Stretching zero-point energy of tetrachloromethane

Consider the 4 bonds of tetrachloromethane (SMILES ClC(Cl)(Cl)Cl), leaving out all other motion: 1, 2, 3 and 4 are C–Cl (1.788 Å, a = 1.77 Å⁻¹). With Δrᵢ a bond's extension and aᵢ its Morse parameter, let xᵢ = aᵢΔrᵢ ∈ ℝ, pᵢ = −i∂/∂xᵢ and yᵢ = 1 − exp(−xᵢ). Wilson's kinetic matrix and B3LYP/def2-SVP force constants, rounded and without couplings under 0.4%, give symmetric matrices g and f. In cm⁻¹, H = p·gp + y·fy, with

p·gp = 5.911(p₁² + p₂² + p₃² + p₄²) − 2.934(p₁p₂ + p₁p₃ + p₁p₄ + p₂p₃ + p₂p₄ + p₃p₄),
y·fy = 23590(y₁² + y₂² + y₃² + y₄²) + 7186(y₁y₂ + y₁y₃ + y₁y₄ + y₂y₃ + y₂y₄ + y₃y₄).

Bound its lowest eigenvalue E. All claims are about this model, not about experiment.

Bounds, including any figure marked "at least" or "at most", are rounded outwards (lower ones down, upper ones up); within lower bounds, ε and d·η/2 are rounded up, and the bonds' energies down, while the full N is shrunk slightly. The percentages below come from the printed numbers.

Uncoupled, each bond would be a Morse oscillator with energy √(gᵢᵢfᵢᵢ) − gᵢᵢ/4, in all 4·371.940 = 1487.760. Since |2gᵢⱼpᵢpⱼ| ≤ ε(gᵢᵢpᵢ² + gⱼⱼpⱼ²) for ε = |gᵢⱼ|/√(gᵢᵢgⱼⱼ), and likewise for f, paying for the cross terms leaves the shares (0.253, 0.253, 0.253, 0.253) of the gᵢᵢ and (0.541, 0.541, 0.541, 0.541) of the fᵢᵢ. So E ≥ 4·137.77 = 551.08, and with one quantum in bond 1 the next level is at least 824.39.

Completing a square with any vector field F(x) gives p·gp ≥ div F − F·g⁻¹F. Take F = N(y − η) for a matrix N with diagonal d, so that div F = Σdᵢ(1 − yᵢ), and put η = f⁻¹d/2. What remains is a quadratic form, and

E ≥ tr N − d·η/2 whenever f − Nᵀg⁻¹N ⪰ 0.

For N = diag(227.8, 227.8, 227.8, 227.8) that matrix has the pivots 9720, 8640, 6480, 11.5, and E ≥ 911.2 − 1.51. The choice N = √(gf) makes the matrix vanish. Its trace is half the sum of the harmonic frequencies 455.6, 768.2, 768.2, 768.2, which before their rounding is at least 1380.12. It has d = (345.03, 345.03, 345.03, 345.03) and η = (0.00502, 0.00502, 0.00502, 0.00502), whose unrounded values give d·η/2 ≤ 3.47. A rounded version that passes the test exactly is N = [345.01, −39.07, −39.07, −39.07; −39.07, 345.01, −39.07, −39.07; −39.07, −39.07, 345.01, −39.07; −39.07, −39.07, −39.07, 345.01], which gives 1376.57.

From above, take the product of exp(−bᵢ(1 − mᵢ)xᵢ + bᵢyᵢ), with b = (63.17, 63.17, 63.17, 63.17) and means ⟨y⟩ = m = (0.00543, 0.00543, 0.00543, 0.00543). Its energy is 742.74 (kinetic) + 742.82 (variances) + 4.05 (m·fm). Ritz's method multiplies it by polynomials in y. Each distance below is to the best opposite bound, 1376.65 or 1377.06, relative to the anharmonic correction 3.47.

method | bound | distance | time
N diagonal | ≥ 909.69 | 13500% | 20 ms
N full (16 entries) | ≥ 1376.65 | 12% | 2 ms
degree 0 (1 function) | ≤ 1489.7 | 3260% | 20 ms
degree 2 (15 functions) | ≤ 1397.4 | 598% | 30 ms
degree 4 (70 functions) | ≤ 1381.4 | 137% | 30 ms
degree 6 (210 functions) | ≤ 1378.1 | 42% | 60 ms
degree 8 (495 functions) | ≤ 1377.30 | 19% | 40 ms
degree 12 (1820 functions) | ≤ 1377.07 | 12% | 90 ms
degree 16 (4845 functions) | ≤ 1377.06 | 12% | 200 ms

Temple's inequality cannot start, since 824.39 is 553 below the trial energy. So 1376.65 ≤ E ≤ 1377.06 for tetrachloromethane, and the uncoupled value is too high by at least 110.

Relative to the diagonal, bonds 1 and 2 are coupled by −0.248 in g and 0.152 in f, and their y's have correlation −0.195 in the Ritz state. Ignoring it in every pair costs at most 470 from below (N diagonal) and at most 120 from above (a product).

Gaps and ratios use the printed bounds unless stated. Intermediate decimals and uncertified values are each rounded from full precision. The final lower bound is that of the full N, kept to eight decimals. The rounded N that is printed proves less.